Raising a lower bound a few operators at a time: 6 electrons in 7 orbitals of diazomethane with its C–H5 bond stretched to 1.65 Å

Diazomethane (CH₂N₂, SMILES C=[N+]=[N-], with its heavy atoms numbered from the left), with its C–H5 bond stretched from 1.07 to 1.65 Å. Bond lengths in Å: N2–N3 1.13; C–H4 1.07. We keep 6 electrons in 7 localized RHF/cc-pVDZ orbitals, and freeze the other 16. Filled in the mean field: 1 = σ(C–H4), 2 = π(N2–N3), 3 = σ(C–H5). Empty: 4 = σ*(C–H5), 5 = σ*(C–H4), 6 = outer σ(C–H4), 7 = outer σ(H4–C–H5). Outer orbitals lie beyond the valence shells.

Let a_p and b_p remove an up and a down electron from orbital p, and E_pq = a_p†a_q + b_p†b_q. Then H = Σ h_pq E_pq + ½ Σ (pq|rs) (E_pq E_rs − δ_qr E_ps) is defined by these rounded integrals, with h_pq = h_qp and (pq|rs) = (qp|rs) = (rs|pq). Any others are set to zero. That can drop small repulsion integrals, apart from their mean field, which we add to h. With that and the rounding, this H is only a model of the active space. Energies are in millihartree.
h11 = −2580, h22 = −1962, h33 = −2143, h44 = −1797, h55 = −1625, h66 = −1221, h77 = −1027, h13 = −107, h14 = −26, h15 = −211, h16 = 187, h17 = 90, h34 = −293, h35 = −16, h36 = 53, h37 = −166, h45 = −47, h46 = −1, h47 = −38, h56 = 56, h57 = 32, h67 = −10
(11|11) = 704, (11|22) = 222, (11|33) = 351, (11|44) = 371, (11|55) = 644, (11|66) = 483, (11|77) = 385, (22|22) = 578, (22|33) = 209, (22|44) = 211, (22|55) = 218, (22|66) = 199, (22|77) = 205, (33|33) = 526, (33|44) = 523, (33|55) = 347, (33|66) = 365, (33|77) = 420, (44|44) = 560, (44|55) = 368, (44|66) = 366, (44|77) = 419, (55|55) = 645, (55|66) = 450, (55|77) = 366, (66|66) = 417, (66|77) = 347, (77|77) = 382
(13|13) = 16, (14|14) = 20, (15|15) = 148, (16|16) = 69, (17|17) = 37, (34|34) = 159, (35|35) = 17, (36|36) = 30, (37|37) = 66, (45|45) = 19, (46|46) = 22, (47|47) = 37, (56|56) = 27, (57|57) = 14, (67|67) = 19
(11|14) = −20, (11|15) = 21, (11|16) = −133, (11|17) = −75, (11|34) = 111, (11|35) = 34, (11|36) = 12, (11|37) = 30, (11|57) = −12, (11|67) = 40, (22|15) = 26, (22|16) = −9, (22|34) = 38, (22|35) = −9, (22|36) = −9, (22|45) = −15, (22|46) = −8, (22|47) = −14, (22|57) = 9, (22|67) = 8, (33|13) = 30, (33|14) = 28, (33|15) = 69, (33|16) = −18, (33|34) = 10, (33|35) = −13, (33|36) = −47, (33|37) = 105, (33|56) = 10, (33|57) = 10, (33|67) = −36, (44|13) = 25, (44|14) = 25, (44|15) = 82, (44|16) = −29, (44|17) = −9, (44|35) = −14, (44|36) = −54, (44|37) = 99, (44|45) = −8, (44|67) = −34, (55|13) = −8, (55|14) = −18, (55|16) = −112, (55|17) = −54, (55|34) = 111, (55|35) = 30, (55|37) = 30, (55|46) = −11, (55|57) = −14, (55|67) = 32, (66|13) = 11, (66|15) = 20, (66|16) = −50, (66|17) = −40, (66|34) = 60, (66|35) = 16, (66|37) = 43, (77|13) = 12, (77|14) = 10, (77|15) = 30, (77|16) = −35, (77|17) = −17, (77|34) = 8, (77|36) = −25, (77|37) = 69, (77|47) = −13, (77|56) = 9, (77|67) = −12
(13|14) = 17, (13|15) = 21, (13|16) = 10, (13|34) = 11, (13|37) = 15, (13|45) = 8, (13|47) = 8, (13|67) = −8, (14|15) = 10, (14|16) = 13, (14|37) = 14, (14|45) = 12, (14|47) = 9, (14|67) = −9, (15|34) = 40, (15|35) = −16, (15|36) = −16, (15|37) = 18, (15|45) = −15, (15|46) = −14, (15|47) = 11, (15|56) = −33, (15|67) = −10, (16|17) = 25, (16|34) = −25, (16|67) = −18, (17|67) = −10, (34|45) = −14, (34|46) = −43, (34|47) = 36, (34|67) = 10, (35|36) = 11, (35|45) = 14, (36|37) = −18, (36|67) = 8, (37|67) = −18, (46|47) = −16, (56|57) = 9

E₀ is the lowest energy of this finite-basis H for 6 electrons with total spin 0. ⟨H⟩ is linear in the moments γ_pq = ⟨E_pq⟩ and Γ(pq|rs) = ⟨E_pq E_rs⟩ − δ_qr γ_ps, the spin-free one- and two-electron reduced density matrices (RDMs). As H is real, we can take the state to be real, with γ_pq = γ_qp and Γ(pq|rs) = Γ(rs|pq) = Γ(qp|sr). Minimizing ⟨H⟩ over all values of the moments that meet a chosen set of necessary conditions is a semidefinite program, and gives a lower bound (the variational 2-RDM method, or bootstrap).

Our operators are the excitations E_pq, the triplet excitations M_pq = √6 b_p†a_q, the singlet pairs S_pq = b_q a_p + b_p a_q, the triplet pairs T_pq = √6 a_q a_p, the hole pairs S† and T†, and c_p = √2 a_p and c†. The square roots only clear fractions. Averaging a state over all directions of its spin leaves γ and Γ unchanged, so we always do so, for trial states too. Then γ and Γ determine the averages of our operators' products. Normal ordering gives
⟨S_pq†S_rs⟩ = Γ(pr|qs) + Γ(ps|qr)
⟨T_pq†T_rs⟩ = Γ(pr|qs) − Γ(ps|qr)

The N-representability conditions that we impose are:
- Sum rules, two for the number of electrons and one for the total spin: Σ γ_pp = 6, Σ_r Γ(pq|rr) = 5γ_pq and Σ_r Γ(pr|rq) = −γ_pq.
- Box bounds: 0 ≤ γ_pp ≤ 2, 0 ≤ Γ(pp|qq) ≤ 4, and any other γ is within ±1 and Γ within ±2.
- ⟨A†A⟩ ≥ 0 for each single operator A above.
- The square O†O has ⟨O†O⟩ ≥ 0 for every real combination O of the operators in a chosen basis, so that their moment matrix ⟨A†B⟩ is positive semidefinite. It has a block for each type of operator, and the constant 1 counts as type E. Complete blocks give the P (S, T), Q (S†, T†) and G (E, M) conditions.

This H is small enough to diagonalize, so we do that first. To make a trial state, we take the main kets of the exact lowest state, and optimize and round their amplitudes. This trial state, which we don't normalize, gives an upper bound. In its kets, pq creates the singlet pair a_p†b_q† + a_q†b_p†, and pp creates a_p†b_p†.
ψ = 500|11 22 33⟩ − 94|11 22 44⟩ − 40|22 33 55⟩ − 14|11 22 77⟩ − 14|22 33 66⟩ − 9|15 22 34⟩ + 8|22 44 55⟩ − 7|11 22 45⟩ − 6|11 22 66⟩ − 6|13 22 55⟩ + 6|16 22 34⟩ − 6|22 33 77⟩ − 5|11 22 36⟩ − 5|22 33 44⟩ − 5|22 33 67⟩ − 4|11 22 47⟩ − 4|11 22 55⟩ + 4|11 22 67⟩ − 4|13 22 44⟩ − 4|14 22 37⟩ − 4|15 22 37⟩ − 4|22 33 45⟩ + 3|15 22 36⟩ − 3|22 33 46⟩
Its energy is U ≈ −8519.530, and its correlation energy, counted from its first ket, is 54. The orbitals hold 1.98, 2.00, 1.93, 0.07, 0.02, 0.00 and 0.00 electrons. By the gap we mean U minus the lower bound, and by a gain or loss a rise or fall of the lower bound. We also solve with complete blocks beforehand, and use that bound and E₀ to judge our progress and decide when to stop.

We start with these operators in the basis:
Complete blocks: E, M, S†, T†
The bound is then −8528.83.

At each step we look for single operators or small groups that would rule out the current minimizer, and shortlist them, mainly by cheap estimates that use ψ. We try each candidate by solving again, and keep the one that raises the bound most per operator. Those that we show or work through are picked afterwards: the winner, and a sample that favours large gains and violations. Choices are made before rounding, and ties or very near ties are broken arbitrarily. Gains, losses and computed bounds follow from the rounded gaps, so a very small gain or loss shows as zero. Moments, matrix entries, weights and other diagnostics are each rounded from unrounded values, so they can disagree in the last digits, or show as zero when small. Numbers are computed in floating point unless they are called proved. Proved bounds are rounded outwards, and the windows between them come from the printed numbers, as do percentages. By the minimizer we mean the optimal moments, taken near their analytic centre if they aren't unique.

The dual solution is a certificate: it writes ⟨H⟩ as the bound plus nonnegative terms, such as weighted squares. A term's slack is its value in ψ, so the slacks add up to the gap and show where the bound, or ψ, falls short. In a tight certificate, an operator's square can therefore have a large weight only if the operator nearly annihilates ψ. A certificate's split into squares isn't unique, so squares that we quote in different places can come from different splits.

Step 1. The gap is 9.30. We try 12 candidates, and show 5.
Terms with most slack, taking at most one from each block: the square of S11† + 0.64 S33† + 0.14 S44† + 0.11 S55† + … with weight 100 has 1.6; the square of E34 − 0.63 E16 + 0.59 E55 − 0.81 + … with weight 143 has 1.0.
The off-diagonal moments that lower the minimizer's energy most, relative to ψ, are γ37 = 0.009 (0.000 in ψ; coefficient −332 in ⟨H⟩, counting every term with this moment), Γ(16|16) = −0.086 (−0.053 in ψ; coefficient 69 in ⟨H⟩) and Γ(34|34) = −0.374 (−0.361 in ψ; coefficient 159 in ⟨H⟩).
Gains from some candidates: S33, S44, S66 and S77 → 1.33; S33, S44 and S77 → 0.89; S33 and S77 → 0.11; T14 and T15 → 0.24; T16 and T17 → 0.46.
A larger group can help where its members can't. So when progress is slow, we may also add many of a block's operators at once, and repeatedly drop those that the certificate needs least. Of the groups along the way that are small enough for one step (never over 14) and keep over 15% of the gain that the pruning starts with, we take the one that gains most per operator. Blocks that are hardly violated or lack fewer than four operators are left out. A dash means that the operators added gain too little to be worth pruning, or that pruning left no such group.
block | lowest eigenvalue if complete | missing operators | gain from all | group left by pruning | its gain | per operator
S | −0.11 | 28 | 6.13 | S11, S33, S44, S55, S66, S67, S77 | 4.29 | 0.61
T | −0.014 | 21 | 2.27 | T14, T15, T16, T17, T34, T35, T36, T37 | 2.09 | 0.26
We keep S11, S33, S44, S55, S66, S67 and S77.

If a square averages to −v at the minimizer, forcing it up to zero should raise the bound by about kv²/2, where k is its stiffness. A new operator often gains more than that, since it allows other squares too. One extra solve gives the stiffness of every square: 1/k = gᵀ(∇²Φ)⁻¹g, where g is the gradient of that average with respect to the independent moments, and Φ = −μ Σ log det is the interior-point solver's barrier, summed over the blocks and scalar inequalities, at the central path's point with μ = gap/200.

Step 2. The gap is 5.01. We try 19 candidates, and show 11.
(a) The minimizer has Γ(11|55) = 0.0014 (0.0032 in ψ) and Γ(11|45) = 0.015 (0.010 in ψ; coefficient 0 in ⟨H⟩). For A = T15 and B = T14,
⟨A†A⟩ = Γ(11|55) − Γ(15|51) = 0
⟨A†B⟩ = Γ(11|45) − Γ(14|51) = 0.022, ⟨B†B⟩ = Γ(11|44) − Γ(14|41) = 0.20
So O = A − 0.1B has ⟨O†O⟩ = −0.0024, against 0.0015 in ψ.
Adding T14 and T15 would give the enlarged matrix the lowest eigenvalue −0.0024, whose eigenvector's square has stiffness 29000, which suggests a gain of 0.08. They gain 0.10.
(b) The minimizer has Γ(35|37) = −0.0141 (0.000 in ψ; coefficient 0 in ⟨H⟩), Γ(34|34) = −0.3680 (−0.361 in ψ; coefficient 159 in ⟨H⟩), Γ(33|33) = 1.917, Γ(44|44) = 0.0728, Γ(45|47) = 0.0002, Γ(55|77) = 0.0024 and Γ(57|75) = −0.0011. For O = S57 + 0.7 S44 + 0.15 S33,
⟨O†O⟩ = [Γ(55|77) + Γ(57|75)] + 0.98Γ(44|44) + 0.045Γ(33|33) + 2.8Γ(45|47) + 0.6Γ(35|37) + 0.42Γ(34|34) = 0.0013 + 0.0713 + 0.0863 + 0.0006 − 0.0085 − 0.1546 = −0.0036, against 0.0016 in ψ.
Adding S57 would give eigenvalue −0.0036 and stiffness 1900, so we expect 0.01. It gains 0.03.
(c) The minimizer has Γ(14|16) = −0.033 (−0.011 in ψ; coefficient 26 in ⟨H⟩), Γ(45|65) = −0.0002 (0.0012 in ψ; coefficient 0 in ⟨H⟩), Γ(15|15) = −0.167 (−0.158 in ψ; coefficient 148 in ⟨H⟩), Γ(11|11) = 1.97, Γ(44|66) = 0.0036, Γ(46|64) = −0.0015 and Γ(55|55) = 0.0151. For O = S46 + 0.9 S55 + 0.1 S11,
⟨O†O⟩ = [Γ(44|66) + Γ(46|64)] + 1.62Γ(55|55) + 0.02Γ(11|11) + 3.6Γ(45|65) + 0.4Γ(14|16) + 0.36Γ(15|15) = 0.0021 + 0.0245 + 0.0394 − 0.0007 − 0.0132 − 0.0601 = −0.0080, against 0.0043 in ψ.
Adding S46 would give eigenvalue −0.0058 and stiffness 6500, so we expect 0.11. It gains 0.23.
Gains from other candidates: S13 → 0.06; S34 → 0.27; S35 → 0.06; S36 → 0.02; S37 → 0.04; S45 → 0.04; S47 → 0.02; S56 → 0.26.
We keep S34, which takes a singlet pair from σ(C–H5) and σ*(C–H5). Since S34 takes an electron from the nearly empty σ*(C–H5), it nearly annihilates ψ, and its square averages to only 0.0042 there. The new certificate has S34 in the square of S55 + 0.44 S34 + 0.26 S66 + 0.21 S67 + …, with weight 20.

Step 3. The gap is 4.74. We try 18 candidates, and show 8.
(a) The minimizer has Γ(14|16) = −0.033 (−0.011 in ψ; coefficient 26 in ⟨H⟩), Γ(45|65) = 0.0000 (0.0012 in ψ; coefficient 0 in ⟨H⟩), Γ(11|11) = 1.97, Γ(15|15) = −0.164, Γ(44|66) = 0.0038, Γ(46|64) = −0.0016 and Γ(55|55) = 0.0149. For O = S46 + 0.9 S55 + 0.1 S11,
⟨O†O⟩ = [Γ(44|66) + Γ(46|64)] + 1.62Γ(55|55) + 0.02Γ(11|11) + 3.6Γ(45|65) + 0.4Γ(14|16) + 0.36Γ(15|15) = 0.0022 + 0.0241 + 0.0394 + 0.0000 − 0.0132 − 0.0590 = −0.0065, against 0.0043 in ψ.
Adding S46 would give eigenvalue −0.0052 and stiffness 6200, so we expect 0.08. It gains 0.19.
(b) The minimizer has Γ(35|36) = −0.051 (0.00 in ψ; coefficient 22 in ⟨H⟩), Γ(33|33) = 1.92, Γ(34|34) = −0.366, Γ(44|44) = 0.072, Γ(45|46) = 0.0016, Γ(55|66) = 0.003 and Γ(56|65) = −0.002. For O = S56 + 0.8 S44 + 0.2 S33,
⟨O†O⟩ = [Γ(55|66) + Γ(56|65)] + 1.28Γ(44|44) + 0.08Γ(33|33) + 3.2Γ(45|46) + 0.8Γ(35|36) + 0.64Γ(34|34) = 0.001 + 0.092 + 0.154 + 0.005 − 0.041 − 0.234 = −0.023, against 0.011 in ψ.
Adding S56 would give eigenvalue −0.016 and stiffness 860, so we expect 0.11. It gains 0.20.
(c) The minimizer has Γ(11|55) = 0.0015 (0.0032 in ψ) and Γ(11|45) = 0.016 (0.010 in ψ; coefficient 0 in ⟨H⟩). For A = T15 and B = T14,
⟨A†A⟩ = Γ(11|55) − Γ(15|51) = 0
⟨A†B⟩ = Γ(11|45) − Γ(14|51) = 0.024, ⟨B†B⟩ = Γ(11|44) − Γ(14|41) = 0.21
So O = A − 0.1B has ⟨O†O⟩ = −0.0027, against 0.0015 in ψ.
Adding T14 and T15 would give eigenvalue −0.0027 and stiffness 29000, so we expect 0.11. They gain 0.13.
Gains from other candidates: S13 → 0.09; S14 → 0.02; S17 → 0.01; S35 → 0.02; S57 → 0.04.
We keep S56, which takes a singlet pair from σ*(C–H4) and outer σ(C–H4). Since S56 takes an electron from the nearly empty outer σ(C–H4), it nearly annihilates ψ, and its square averages to only 0.0001 there. The new certificate has S56 in the square of S56 + 0.34 S66 + 0.16 S77 + 0.05 S33 + …, with weight 55, and its cross terms with S56 supply 11 of the coefficient 22 of Γ(35|36) in ⟨H⟩.

Step 4. The gap is 4.54. We try 17 candidates, and show 8.
Terms with most slack: the square of E55 + 0.95 E11 + 0.87 E34 − 0.93 + … with weight 101 has 0.7; the square of M46 + 0.75 M34 + 0.7 M16 + 0.64 M11 + … with weight 12 has 0.38; the square of S11† + 0.27 S33† + 0.11 S15† + 0.09 S34† + … with weight 86 has 0.33.
Off the diagonal, the energy is lowered most by γ37 = 0.009 (0.000 in ψ; coefficient −332 in ⟨H⟩), Γ(11|16) = 0.005 (0.000 in ψ; coefficient −266 in ⟨H⟩), Γ(15|33) = −0.008 (0.000 in ψ; coefficient 138 in ⟨H⟩) and Γ(16|16) = −0.067 (−0.053 in ψ; coefficient 69 in ⟨H⟩).
The minimizer has Γ(11|45) = 0.017 (0.010 in ψ; coefficient 0 in ⟨H⟩) and Γ(11|55) = 0.0017 (0.0032 in ψ). For A = T15, B = T35 and C = T14,
⟨A†A⟩ = Γ(11|55) − Γ(15|51) = 0
⟨A†B⟩ = Γ(13|55) − Γ(15|53) = 0.008, ⟨B†B⟩ = Γ(33|55) − Γ(35|53) = 0.034
⟨A†C⟩ = Γ(11|45) − Γ(14|51) = 0.025, ⟨B†C⟩ = Γ(13|45) − Γ(15|43) = −0.027, ⟨C†C⟩ = Γ(11|44) − Γ(14|41) = 0.21
So O = A − 0.3B − 0.2C has ⟨O†O⟩ = −0.0066, against 0.0025 in ψ.
Adding T14, T15 and T35 would give eigenvalue −0.0061 and stiffness 17000, so we expect 0.32. They gain 0.46.
Other candidates:
add | lowest eigenvector of the enlarged matrix | eigenvalue −v | eigenvector's square in ψ | k | kv²/2 | gain
S14 | 0.7 S55 + 0.5 S56 + 0.3 S34 − 0.1 S14 + … | −0.0010 | 0.0029 | 26000 | 0.01 | 0.05
S16 | 0.7 S66 + 0.5 S77 + 0.4 S16 − 0.3 S34 + … | −0.00027 | 0.0014 | 20000 | <0.01 | 0.01
S17 | 0.6 S17 − 0.4 S77 − 0.4 S66 − 0.4 S55 + … | −0.00065 | 0.0021 | 27000 | 0.01 | 0.02
S36 | 0.7 S36 + 0.4 S55 + 0.4 S44 − 0.3 S67 + … | −0.00059 | 0.0016 | 18000 | <0.01 | 0.01
S45 | 0.6 S45 − 0.5 S77 − 0.4 S66 − 0.3 S44 + … | −0.0044 | 0.0018 | 4400 | 0.04 | 0.09
S46 | 0.7 S46 + 0.6 S55 + 0.3 S66 + 0.2 S56 + … | −0.0069 | 0.0024 | 6900 | 0.16 | 0.31
S57 | 0.7 S57 + 0.6 S44 + 0.3 S66 − 0.3 S34 + … | −0.0052 | 0.0011 | 1500 | 0.02 | 0.09
We keep S46, which takes a singlet pair from σ*(C–H5) and outer σ(C–H4). The new certificate has S46 in the square of S66 + 0.98 S46 + 0.85 S56 + 0.1 S11 + …, with weight 35, and its cross terms with S46 supply 14 of the coefficient 26 of Γ(14|16) in ⟨H⟩.

Step 5. The gap is 4.23. We try 16 candidates.
Slack in each block or other part of the certificate, leaving out any that rounds to zero: single operators 0.16, E 2.19, M 1.09, S 0.46, S† 0.33.
As a check, we then solve for each operator not yet in block S, with these gains: S12 → 0.00; S13 → 0.20; S14 → 0.07; S15 → 0.05; S16 → 0.03; S17 → 0.03; S22 → 0.00; S23 → 0.00; S24 → 0.00; S25 → 0.00; S26 → 0.00; S27 → 0.00; S35 → 0.01; S36 → 0.03; S37 → 0.02; S45 → 0.05; S47 → 0.08; S57 → 0.11.
The best of these is also the best of our candidates. We keep S13, which takes a singlet pair from σ(C–H4) and σ(C–H5).

Step 6. The gap is 4.03. We try 15 candidates, and show 7.
The minimizer has Γ(44|67) = 0.0010 (0.0002 in ψ; coefficient −68 in ⟨H⟩) and Γ(34|47) = −0.0010 (0.0000 in ψ; coefficient 72 in ⟨H⟩). For A = S47, B = S46, C = S34 and D = S13,
⟨A†A⟩ = Γ(44|77) + Γ(47|74) = 0.0009
⟨A†B⟩ = Γ(44|67) + Γ(46|74) = 0.00029, ⟨B†B⟩ = Γ(44|66) + Γ(46|64) = 0.0015
⟨A†C⟩ = Γ(34|47) + Γ(37|44) = −0.0019, ⟨B†C⟩ = Γ(34|46) + Γ(36|44) = 0.0017, ⟨C†C⟩ = Γ(33|44) + Γ(34|43) = 0.0052
⟨A†D⟩ = Γ(14|37) + Γ(17|34) = −0.039, ⟨B†D⟩ = Γ(14|36) + Γ(16|34) = 0.017, ⟨C†D⟩ = Γ(13|34) + Γ(14|33) = 0.006, ⟨D†D⟩ = Γ(11|33) + Γ(13|31) = 1.91
So O = A − 0.6B + 0.4C + 0.02D has ⟨O†O⟩ = −0.0015, against 0.0010 in ψ.
Adding S47 would give eigenvalue −0.0024 and stiffness 20000, so we expect 0.06. It gains 0.16.
Other candidates:
add | eigenvector | −v | in ψ | k | kv²/2 | gain
S15 | 0.7 S44 + 0.6 S15 − 0.2 S56 − 0.2 S67 + … | −0.0043 | 0.0021 | 3700 | 0.03 | 0.04
S17 | 0.6 S17 − 0.5 S77 − 0.4 S44 − 0.3 S66 + … | −0.00064 | 0.0017 | 25000 | 0.01 | 0.01
S36 | 0.6 S36 + 0.6 S55 + 0.4 S66 + 0.3 S34 + … | −0.0010 | 0.0012 | 19000 | 0.01 | 0.02
S45 | 0.7 S45 − 0.5 S77 − 0.3 S44 + 0.3 S66 + … | −0.0033 | 0.00037 | 5700 | 0.03 | 0.05
S57 | 0.7 S57 + 0.6 S44 − 0.3 S34 + 0.2 S66 + … | −0.0063 | 0.0010 | 1500 | 0.03 | 0.10
T14, T15, T35 | T15 − 0.3 T35 − 0.1 T14 | −0.0047 | 0.00062 | 24000 | 0.27 | 0.34
We keep S47, which takes a singlet pair from σ*(C–H5) and outer σ(H4–C–H5).

Step 7. The gap is 3.87. We try 33 candidates, and show 7.
(a) The minimizer has Γ(14|54) = −0.0032 (0.0000 in ψ; coefficient 24 in ⟨H⟩), Γ(34|34) = −0.3678 (−0.361 in ψ; coefficient 159 in ⟨H⟩), Γ(11|55) = 0.0019, Γ(13|53) = 0.0003, Γ(15|51) = 0.0019, Γ(33|33) = 1.918 and Γ(44|44) = 0.0721. For O = S15 + S44 + 0.2 S33,
⟨O†O⟩ = [Γ(11|55) + Γ(15|51)] + 2Γ(44|44) + 0.08Γ(33|33) + 4Γ(14|54) + 0.8Γ(13|53) + 0.8Γ(34|34) = 0.0038 + 0.1442 + 0.1534 − 0.0128 + 0.0002 − 0.2942 = −0.0054, against 0.0056 in ψ.
Adding S15 would give eigenvalue −0.0048 and stiffness 3600, so we expect 0.04. It gains 0.06.
(b) The minimizer has Γ(56|77) = −0.0013 (0.0000 in ψ; coefficient 18 in ⟨H⟩) and Γ(55|57) = −0.0011 (−0.0002 in ψ; coefficient −28 in ⟨H⟩). For A = S57, B = S67, C = S55 and D = S11,
⟨A†A⟩ = Γ(55|77) + Γ(57|75) = 0.0014
⟨A†B⟩ = Γ(56|77) + Γ(57|76) = −0.00109, ⟨B†B⟩ = Γ(66|77) + Γ(67|76) = 0.0011
⟨A†C⟩ = 2Γ(55|57) = −0.00227, ⟨B†C⟩ = 2Γ(56|57) = 0.00341, ⟨C†C⟩ = 2Γ(55|55) = 0.0289
⟨A†D⟩ = 2Γ(15|17) = 0.0077, ⟨B†D⟩ = 2Γ(16|17) = −0.0461, ⟨C†D⟩ = 2Γ(15|15) = −0.322, ⟨D†D⟩ = 2Γ(11|11) = 3.95
So O = A + B + 0.6C + 0.06D has ⟨O†O⟩ = −0.0015, against 0.00017 in ψ.
Adding S57 would give eigenvalue −0.0018 and stiffness 11000, so we expect 0.02. It gains 0.11.
Gains from other candidates: S16 → 0.02; S35 → 0.03; S45 → 0.04; T14, T15 and T34 → 0.13; T14, T15 and T35 → 0.31.
We keep S57, which takes a singlet pair from σ*(C–H4) and outer σ(H4–C–H5).

Step 8. The gap is 3.76. We try 32 candidates, and show 10.
(a) The minimizer has Γ(45|46) = 0.005 (0.000 in ψ; coefficient 0 in ⟨H⟩) and Γ(56|65) = −0.0013 (−0.0001 in ψ; coefficient 27 in ⟨H⟩). For A = S56, B = S34, C = S14 and D = S44,
⟨A†A⟩ = Γ(55|66) + Γ(56|65) = 0.00086
⟨A†B⟩ = Γ(35|46) + Γ(36|45) = −0.00084, ⟨B†B⟩ = Γ(33|44) + Γ(34|43) = 0.0050
⟨A†C⟩ = Γ(15|46) + Γ(16|45) = 0.0058, ⟨B†C⟩ = Γ(13|44) + Γ(14|43) = 0.0025, ⟨C†C⟩ = Γ(11|44) + Γ(14|41) = 0.071
⟨A†D⟩ = 2Γ(45|46) = 0.0094, ⟨B†D⟩ = 2Γ(34|44) = 0.001, ⟨C†D⟩ = 2Γ(14|44) = 0.000, ⟨D†D⟩ = 2Γ(44|44) = 0.145
So O = A + 0.2B − 0.1C − 0.07D has ⟨O†O⟩ = −0.00046, against 0.0015 in ψ.
Adding S14 would give eigenvalue −0.0018 and stiffness 28000, so we expect 0.05. It gains 0.10.
(b) The minimizer has Γ(11|55) = 0.0020 (0.0032 in ψ) and Γ(15|51) = 0.0020 (0.0008 in ψ; coefficient 148 in ⟨H⟩). For A = T15, B = T35 and C = T14,
⟨A†A⟩ = Γ(11|55) − Γ(15|51) = 0
⟨A†B⟩ = Γ(13|55) − Γ(15|53) = 0.0069, ⟨B†B⟩ = Γ(33|55) − Γ(35|53) = 0.036
⟨A†C⟩ = Γ(11|45) − Γ(14|51) = 0.019, ⟨B†C⟩ = Γ(13|45) − Γ(15|43) = −0.029, ⟨C†C⟩ = Γ(11|44) − Γ(14|41) = 0.21
So O = A − 0.3B − 0.1C has ⟨O†O⟩ = −0.0043, against 0.00075 in ψ.
Adding T14, T15 and T35 would give eigenvalue −0.0043 and stiffness 26000, so we expect 0.24. They gain 0.31.
Gains from other candidates: S15 → 0.05; T14 and T15 → 0.09; T14, T15 and T34 → 0.13; T14, T15 and T37 → 0.09; T15 and T35 → 0.06; T15 and T46 → 0.01; T16 and T17 → 0.02; T16 and T37 → 0.00.
We keep T14, T15 and T35.

Step 9. The gap is 3.45. We try 20 candidates, and show 8.
(a) The minimizer has Γ(13|54) = −0.005 (0.000 in ψ; coefficient 16 in ⟨H⟩). For A = T34 and B = T15,
⟨A†A⟩ = Γ(33|44) − Γ(34|43) = 0.0007
⟨A†B⟩ = Γ(13|54) − Γ(14|53) = −0.0050, ⟨B†B⟩ = Γ(11|55) − Γ(15|51) = 0.002
So O = A + 0.8B has ⟨O†O⟩ = −0.0060, against 0.0053 in ψ.
Adding T34 would give eigenvalue −0.0069 and stiffness 3300, so we expect 0.08. It gains 0.08.
(b) The minimizer has Γ(45|46) = 0.004 (0.000 in ψ; coefficient 0 in ⟨H⟩) and Γ(56|65) = −0.0009 (−0.0001 in ψ; coefficient 27 in ⟨H⟩). For A = S56, B = S34, C = S14 and D = S44,
⟨A†A⟩ = Γ(55|66) + Γ(56|65) = 0.00070
⟨A†B⟩ = Γ(35|46) + Γ(36|45) = −0.00054, ⟨B†B⟩ = Γ(33|44) + Γ(34|43) = 0.0040
⟨A†C⟩ = Γ(15|46) + Γ(16|45) = 0.0050, ⟨B†C⟩ = Γ(13|44) + Γ(14|43) = 0.0030, ⟨C†C⟩ = Γ(11|44) + Γ(14|41) = 0.069
⟨A†D⟩ = 2Γ(45|46) = 0.0085, ⟨B†D⟩ = 2Γ(34|44) = 0.0005, ⟨C†D⟩ = 2Γ(14|44) = 0.000, ⟨D†D⟩ = 2Γ(44|44) = 0.143
So O = A + 0.2B − 0.1C − 0.06D has ⟨O†O⟩ = −0.00030, against 0.0013 in ψ.
Adding S14 would give eigenvalue −0.0014 and stiffness 32000, so we expect 0.03. It gains 0.08.
Gains from other candidates: S15 → 0.06; S17 → 0.02; S37 → 0.01; S45 → 0.04; T17 → 0.01; T47 → 0.00.
We keep T34, which takes a triplet pair from σ(C–H5) and σ*(C–H5).

Step 10. The gap is 3.37. We try 19 candidates, and show 8.
Terms with most slack: the square of E34 + 0.88 E11 − 0.85 E16 − 0.93 + … with weight 92 has 0.5; the square of M46 + 0.61 M34 + 0.55 M66 + 0.47 M56 + … with weight 23 has 0.30; the square of S66 + S56 + 0.99 S77 + 0.69 S55 + … with weight 57 has 0.23.
Off the diagonal, the energy is lowered most by γ37 = 0.010 (0.000 in ψ; coefficient −332 in ⟨H⟩), Γ(11|16) = 0.005 (0.000 in ψ; coefficient −266 in ⟨H⟩) and Γ(15|33) = −0.009 (0.000 in ψ; coefficient 138 in ⟨H⟩).
add | eigenvector | −v | in ψ | k | kv²/2 | gain
S14 | 0.7 S55 + 0.5 S56 + 0.3 S66 − 0.1 S14 + … | −0.0013 | 0.0019 | 37000 | 0.03 | 0.07
S15 | 0.8 S44 + 0.6 S15 + 0.1 S33 + 0.08 S34 + … | −0.0050 | 0.0017 | 3100 | 0.04 | 0.05
S17 | 0.6 S17 − 0.6 S77 − 0.3 S44 − 0.3 S57 + … | −0.0010 | 0.0013 | 22000 | 0.01 | 0.03
S35 | 0.8 S44 − 0.4 S67 − 0.3 S47 − 0.2 S35 + … | −0.00065 | 0.00087 | 22000 | <0.01 | 0.02
S37 | 0.6 S56 − 0.5 S37 − 0.5 S55 + 0.2 S77 + … | −0.00084 | 0.00059 | 15000 | 0.01 | 0.02
T17 | 0.8 T34 + 0.6 T17 − 0.08 T15 − 0.05 T14 + … | −0.0035 | 0.0010 | 13000 | 0.08 | 0.14
T46 | 0.8 T34 − 0.6 T15 − 0.3 T46 + … | −0.00032 | 0.00091 | 13000 | <0.01 | 0.00
T57 | 0.9 T34 + 0.4 T57 − 0.3 T15 − 0.05 T35 + … | −0.00046 | 0.00091 | 2700 | <0.01 | 0.00
We keep T17, which takes a triplet pair from σ(C–H4) and outer σ(H4–C–H5). The new certificate has T17 in the square of T34 + 0.72 T17 − 0.19 T15 − 0.06 T14 + …, with weight 47, and its cross terms with T17 supply −13 of the coefficient −24 of Γ(11|57) in ⟨H⟩.

Step 11. The gap is 3.23. We try 23 candidates, and show 9.
add | eigenvector | −v | in ψ | k | kv²/2 | gain
S15 | 0.8 S44 + 0.6 S15 + 0.1 S33 + 0.1 S34 + … | −0.0061 | 0.0018 | 2900 | 0.05 | 0.05
S17 | 0.6 S17 − 0.5 S77 + 0.3 S46 − 0.3 S57 + … | −0.00070 | 0.0010 | 36000 | 0.01 | 0.02
S36 | 0.6 S36 − 0.5 S57 + 0.4 S34 − 0.3 S46 + … | −0.0011 | 0.0012 | 24000 | 0.01 | 0.02
S37 | 0.6 S56 − 0.6 S37 − 0.5 S55 + 0.2 S77 + … | −0.0010 | 0.00076 | 13000 | 0.01 | 0.01
S45 | 0.6 S45 + 0.6 S66 + 0.3 S67 + 0.2 S55 + … | −0.0030 | 0.00077 | 5300 | 0.02 | 0.04
T16 | 0.9 T16 + 0.4 T17 − 0.1 T35 − 0.08 T15 + … | −0.0018 | 0.0012 | 32000 | 0.05 | 0.10
T36, T37 | 0.7 T37 − 0.6 T36 + 0.3 T34 + 0.05 T15 + … | −0.0017 | 0.00046 | 26000 | 0.04 | 0.10
T36, T37, T57 | 0.6 T36 − 0.5 T37 − 0.4 T34 − 0.4 T57 + … | −0.0022 | 0.00054 | 8100 | 0.02 | 0.11
T37 | 0.7 T37 − 0.4 T15 + 0.4 T34 + 0.3 T17 + … | −0.00085 | 0.0015 | 10000 | <0.01 | 0.01
We keep T16, which takes a triplet pair from σ(C–H4) and outer σ(C–H4).

Step 12. The gap is 3.13. We try 21 candidates, and show 10.
(a) The minimizer has Γ(45|76) = 0.0006 (−0.0002 in ψ; coefficient 0 in ⟨H⟩) and Γ(46|75) = −0.0006 (0.0001 in ψ; coefficient 0 in ⟨H⟩). For A = T47, B = T56 and C = T13,
⟨A†A⟩ = Γ(44|77) − Γ(47|74) = 0.0007
⟨A†B⟩ = Γ(45|76) − Γ(46|75) = 0.0012, ⟨B†B⟩ = Γ(55|66) − Γ(56|65) = 0.0023
⟨A†C⟩ = Γ(14|37) − Γ(17|34) = −0.059, ⟨B†C⟩ = Γ(15|36) − Γ(16|35) = 0.053, ⟨C†C⟩ = Γ(11|33) − Γ(13|31) = 5.73
So O = A − 0.6B + 0.02C has ⟨O†O⟩ = −0.0013, against 0.00041 in ψ.
Adding T13, T47 and T56 would give eigenvalue −0.0016 and stiffness 3700, so we expect less than 0.01. They gain 0.06, and separately they gain 0.04, 0.01 and 0.00.
(b) The minimizer has Γ(56|65) = −0.0009 (−0.0001 in ψ; coefficient 27 in ⟨H⟩) and Γ(45|46) = 0.0035 (0.0001 in ψ; coefficient 0 in ⟨H⟩). For A = S56, B = S34, C = S14 and D = S44,
⟨A†A⟩ = Γ(55|66) + Γ(56|65) = 0.00052
⟨A†B⟩ = Γ(35|46) + Γ(36|45) = −0.00057, ⟨B†B⟩ = Γ(33|44) + Γ(34|43) = 0.0045
⟨A†C⟩ = Γ(15|46) + Γ(16|45) = 0.0043, ⟨B†C⟩ = Γ(13|44) + Γ(14|43) = 0.0028, ⟨C†C⟩ = Γ(11|44) + Γ(14|41) = 0.070
⟨A†D⟩ = 2Γ(45|46) = 0.0069, ⟨B†D⟩ = 2Γ(34|44) = 0.0002, ⟨C†D⟩ = 2Γ(14|44) = 0.000, ⟨D†D⟩ = 2Γ(44|44) = 0.142
So O = A + 0.2B − 0.07C − 0.05D has ⟨O†O⟩ = −0.00020, against 0.00084 in ψ.
Adding S14 would give eigenvalue −0.0011 and stiffness 43000, so we expect 0.03. It gains 0.06.
Gains from other candidates: S15 → 0.05; S16 → 0.01; S36 → 0.01; S37 → 0.01; S45 → 0.06; T13 → 0.04; T45 → 0.04; T57 → 0.01.
We keep S14, which takes a singlet pair from σ(C–H4) and σ*(C–H5).

Step 13. The gap is 3.07. We try 19 candidates, and show 6.
add | eigenvector | −v | in ψ | k | kv²/2 | gain
S15 | 0.7 S44 + 0.6 S15 + 0.2 S34 + 0.1 S33 + … | −0.0062 | 0.0016 | 3000 | 0.06 | 0.06
S16 | 0.5 S16 − 0.5 S34 + 0.4 S46 + 0.4 S44 + … | −0.00070 | 0.0011 | 15000 | <0.01 | 0.01
S37 | 0.8 S37 − 0.6 S56 − 0.2 S34 + 0.1 S14 + … | −0.0016 | 0.00065 | 21000 | 0.03 | 0.07
S45 | 0.7 S45 + 0.6 S66 + 0.3 S67 + 0.2 S55 + … | −0.0035 | 0.00081 | 5300 | 0.03 | 0.06
T13 | T16 − 0.2 T34 − 0.2 T35 + 0.011 T13 + … | −0.00062 | 0.0010 | 78000 | 0.01 | 0.04
T36 | 0.7 T15 − 0.6 T36 − 0.2 T35 + 0.2 T34 + … | −0.00060 | 0.0023 | 8500 | <0.01 | 0.01
We keep S37, which takes a singlet pair from σ(C–H5) and outer σ(H4–C–H5). The new certificate has S37 in the square of S37 − 0.29 S34 + 0.21 S46 − 0.18 S56 + …, with weight 87.

With 21 operators added, the bound is −8522.53 and the gap is 3.00. We stop here, because little is left to gain in this way.

To judge what completing one block would gain, we can add up kv²/2 over the negative eigenvectors that it would have at the last minimizer:
block | lowest eigenvalue | Σ kv²/2 | gain
S | −0.0079 | 0.22 | 0.37
T | −0.0046 | 0.05 | 0.29
Completing every block, which gives all of P, Q and G, would leave a gap of 2.402. Adding the T1 and T2 conditions as well, ⟨O†O + OO†⟩ ≥ 0 for every cubic O, would leave 0.735.

To see which of the first 12 choices still matter, we take each out of the final basis in turn:
operators | gain when added | loss if removed now
S11, S33, S44, S55, S66, S67, S77 | 4.29 | 4.84
S34 | 0.27 | 0.42
S56 | 0.20 | 0.57
S46 | 0.31 | 0.33
S13 | 0.20 | 0.24
S47 | 0.16 | 0.13
S57 | 0.11 | 0.14
T14, T15, T35 | 0.31 | 0.51
T34 | 0.08 | 0.21
T17 | 0.14 | 0.17
T16 | 0.10 | 0.08
S14 | 0.06 | 0.12

A cheaper search takes the candidate with the highest score per operator at each step, without trying the others. Let −v be the lowest eigenvalue that the candidate's block would have at the minimizer, and s the average in ψ of that eigenvector's square. To offset the factors √6, we divide the violations in blocks M, T and T† by 3 before comparing them. From the same start, each score picks up to 13 operators, and stops sooner if it finds no candidate that fits. These are its picks, and the gap after each:
By the violation v: S33, S44 and S77 → 8.41; S66 → 7.97; S11 and S55 → 6.09; S34 → 5.80; S67 → 4.74; S56 → 4.54; S46 → 4.23; S57 → 4.12; S15 → 4.08; S47 → 3.99.
By the relative violation v/(v + s): S11 and S55 → 9.10; S66 → 8.51; S67 → 8.21; S34 → 8.11; S77 → 7.42; S33 → 6.38; S44 → 4.74; S57 → 4.70; S56 → 4.45; S46 → 4.12; S47 → 4.04; S45 → 4.00.
By their product v²/(v + s): S33, S44 and S77 → 8.41; S66 → 7.97; S11 and S55 → 6.09; S67 → 5.01; S34 → 4.74; S56 → 4.54; S46 → 4.23; S57 → 4.12; S15 → 4.08; S47 → 3.99.
By the estimate kv²/2, capped at gap × v/(v + s): S33, S44 and S77 → 8.41; S11, S55 and S66 → 6.09; S67 → 5.01; S34 → 4.74; S56 → 4.54; S46 → 4.23; T14, T15 and T35 → 3.85.
The search above, which also added many operators at once and pruned them, left 3.76 after 13 operators.

The sum-of-squares certificate for the conditions that we chose, rounded to rational numbers and verified in exact arithmetic, proves E₀ ≥ −8522.54. These are some of its main squares:
weight | operator | slack
424 | E15 − 0.15 E16 + 0.11 E44 − 0.16 + … | 0.29
226 | E34 + 0.25 E55 + 0.25 E11 − 0.44 + … | 0.30
167 | E37 + 0.34 E14 + 0.32 E33 − 0.76 + … | 0.14
137 | S77 − 0.54 S67 + 0.24 S66 − 0.21 S47 + … | 0.07
104 | S11† + 0.08 S55† + 0.07 S34† + 0.06 S33† + … | 0.15
48 | M77 − 0.56 M11 − 0.52 M76 − 0.49 M55 + … | 0.11
The sum E11 + E55 counts the electrons in σ(C–H4) and σ*(C–H4) together, and that number fluctuates much less than its parts: its variance is 0.0069 in ψ, against 0.029 for E55 alone.
To see why S11† and S55† go together, note that S11†|22 33 55⟩ = S55†|11 22 33⟩. These kets have amplitudes −40 and 500 in ψ, so they cancel in S11† + 0.08 S55†. Its square averages to 0.0055 in ψ, against 0.031 for S11† alone.

With the trial state, we have proved −8522.54 ≤ E₀ ≤ −8519.53, a window of 3.01, or 5.6% of ψ's correlation energy. Our earlier diagonalization gave E₀ ≈ −8520.24, so the lower bound is off by 2.30 and the upper by 0.71.